Building a superpotential for a Coulomb potential with a Gaussian core in two dimensions, one function at a time

In the continuum in two dimensions, H = −½∇² + V(r) in atomic units, with V(r) = −1/r + 2e^(−r²). Bound the lowest level E with m = 0 and with |m| = 1 by factorizing H. Errors are relative to the binding energy.

Bounds are rounded outwards (lower ones down, upper ones up). Errors come from the printed numbers, unless stated otherwise.

For m = 0 and any φ(r), let A = d/dr − 1/(2r) + φ. On reduced radial functions H = ½A†A + L, where L = V + ½(φ′ + φ/r − φ²), so E ≥ inf L (Barta), as A†A ≥ 0. If the solution of Au = 0 has a finite norm and energy, it gives the upper bound ⟨L⟩. Maximizing inf L is a convex problem. Of 27 candidate terms, each step adds the one that does best and can be rounded and proved in interval arithmetic, with near ties going to the shorter formula. A few of the others, picked by rank, are compared with it, using unrounded and uncertified optima. The tables give each step's bounds, L at a few radii, and the time to round and prove the lower bound. Errors are measured from the middle of the node count's interval.

1. Alone, e^(−0.5r) leaves an error of 33%. Using 1/(2 + r) instead would make it 1.3 times as large, and using a constant instead would make it 6.8 times as large. With φ = 2.01e^(−0.5r), L = −1/r + 1.005e^(−0.5r)/r − 0.5025e^(−0.5r) − 2.02005e^(−r) + 2e^(−r²) ≥ −0.828, tightest at r ≈ 0.049 and 1.5.
2. Adding r e^(−0.25r²) removes 35% of the error. That gain would be 84% as large with r/(4 + r²), 60% with a constant and under 1% with 1/r. With φ = 2.1e^(−0.5r) − 0.22r e^(−0.25r²), L = −1/r + 1.05e^(−0.5r)/r − 0.525e^(−0.5r) − 2.205e^(−r) − 0.22e^(−0.25r²) + 0.055r²e^(−0.25r²) + 0.462r e^(−0.25r(2 + r)) − 0.0242r²e^(−0.5r²) + 2e^(−r²) ≥ −0.757, tightest at r ≈ 0.16 and 1.4.
3. Adding r e^(−0.5r) removes 57% of the error. That gain would be 95% as large with r e^(−4r²), 57% with 1/(0.5 + r) and under 1% with 1/√r. With φ = 2.05e^(−0.5r) − 1.3r e^(−0.25r²) + 1.42r e^(−0.5r), φ′ = −1.025e^(−0.5r) + 0.65(r² − 2)e^(−0.25r²) + 0.71(2 − r)e^(−0.5r) and L ≥ −0.682, tightest at r ≈ 0.17, 1.2 and 3.7.
4. Adding r e^(−4r²) removes 56% of the error. That gain would be 70% as large with r/√(1 + r²). With φ = 2.01e^(−0.5r) − 1.33r e^(−0.25r²) + 1.386r e^(−0.5r) + 0.21r e^(−4r²), φ′ = −1.005e^(−0.5r) + 0.665(r² − 2)e^(−0.25r²) + 0.693(2 − r)e^(−0.5r) + 0.21(1 − 8r²)e^(−4r²) and L ≥ −0.65, tightest at r ≈ 0.12, 0.46, 1.1 and 3.7.

A validated node count gives −0.6244 < E < −0.6243.
step | lower | error | upper | error | L(0.03) | L(0.24) | L(0.69) | L(1.6) | L(4) | time
1 | −0.828 | 33% | u ∉ L² | – | −0.789 | −0.599 | −0.544 | −0.822 | −0.321 | 9 ms
2 | −0.757 | 21% | u ∉ L² | – | 0.280 | −0.717 | −0.588 | −0.740 | −0.309 | 20 ms
3 | −0.682 | 9.2% | u ∉ L² | – | −0.138 | −0.668 | −0.613 | −0.634 | −0.665 | 40 ms
4 | −0.65 | 4.1% | u ∉ L² | – | −0.570 | −0.644 | −0.642 | −0.595 | −0.639 | 70 ms

Refitting without one term multiplies the final unrounded error by ∞ (e^(−0.5r)), 3.3 (r e^(−0.25r²)), 2.5 (r e^(−0.5r)) and 2.3 (r e^(−4r²)). At step 4 the dual optimum (uncertified), the lowest-energy distribution that these terms can't rule out, puts probabilities 0.125, 0.299, 0.537 and 0.039 at r ≈ 0.0888, 0.486, 1.13 and 3.73. Its ⟨r⟩ ≈ 0.909 and ⟨V⟩ ≈ −1.49 compare with the true 0.893 and −1.61.

For |m| = 1, L = V + ½(φ′ + 3φ/r − φ²).

1. Alone, a constant leaves an error of 33%. Using 1/(10 + r) instead would make it 1.3 times as large, and using e^(−0.1r) instead would make it 1.4 times as large. With φ = 0.67, L = 0.005/r − 0.22445 + 2e^(−r²) ≥ −0.225, tightest at r = ∞. Here u = r^(3/2) exp(−0.67r).
2. Adding 1/r removes 14% of the error. That gain would be 93% as large with 1/√r. With φ = 0.6 + 0.002/r, L = 0.001998/r² − 0.1012/r − 0.18 + 2e^(−r²) ≥ −0.217, tightest at r ≈ 2.6. Here u = r^(1.498) exp(−0.6r).
3. Adding r/√(4 + r²) removes 69% of the error. That gain would be 89% as large with r/(25 + r²). With φ = −1 + 0.5/r + 1.566r/√(4 + r²), L = 0.375/r² − 2/r − 0.5 + 2.349/√(4 + r²) + 1.566r/√(4 + r²) − 1.226178r²/(4 + r²) − 0.783r²/(4 + r²)^(3/2) + 2e^(−r²) ≥ −0.184, tightest at r ≈ 2.1 and 8.6.

A validated node count gives −0.16929 < E < −0.16928.
step | lower | error | upper | error | L(0.9) | L(2.3) | L(3.8) | L(5.9) | L(10) | time
1 | −0.225 | 33% | −0.112 | 34% | 0.671 | −0.212 | −0.223 | −0.224 | −0.224 | 5 ms
2 | −0.217 | 28% | −0.137 | 19% | 0.600 | −0.214 | −0.206 | −0.197 | −0.190 | 20 ms
3 | −0.184 | 8.7% | −0.1677 | 0.94% | 0.078 | −0.181 | −0.171 | −0.181 | −0.183 | 50 ms

At step 3 the dual optimum (uncertified), the lowest-energy distribution that these terms can't rule out, puts probabilities 0.526 and 0.474 at r ≈ 2.07 and 7.78. Its ⟨r⟩ ≈ 4.78 and ⟨V⟩ ≈ −0.301 compare with the true 4.12 and −0.276.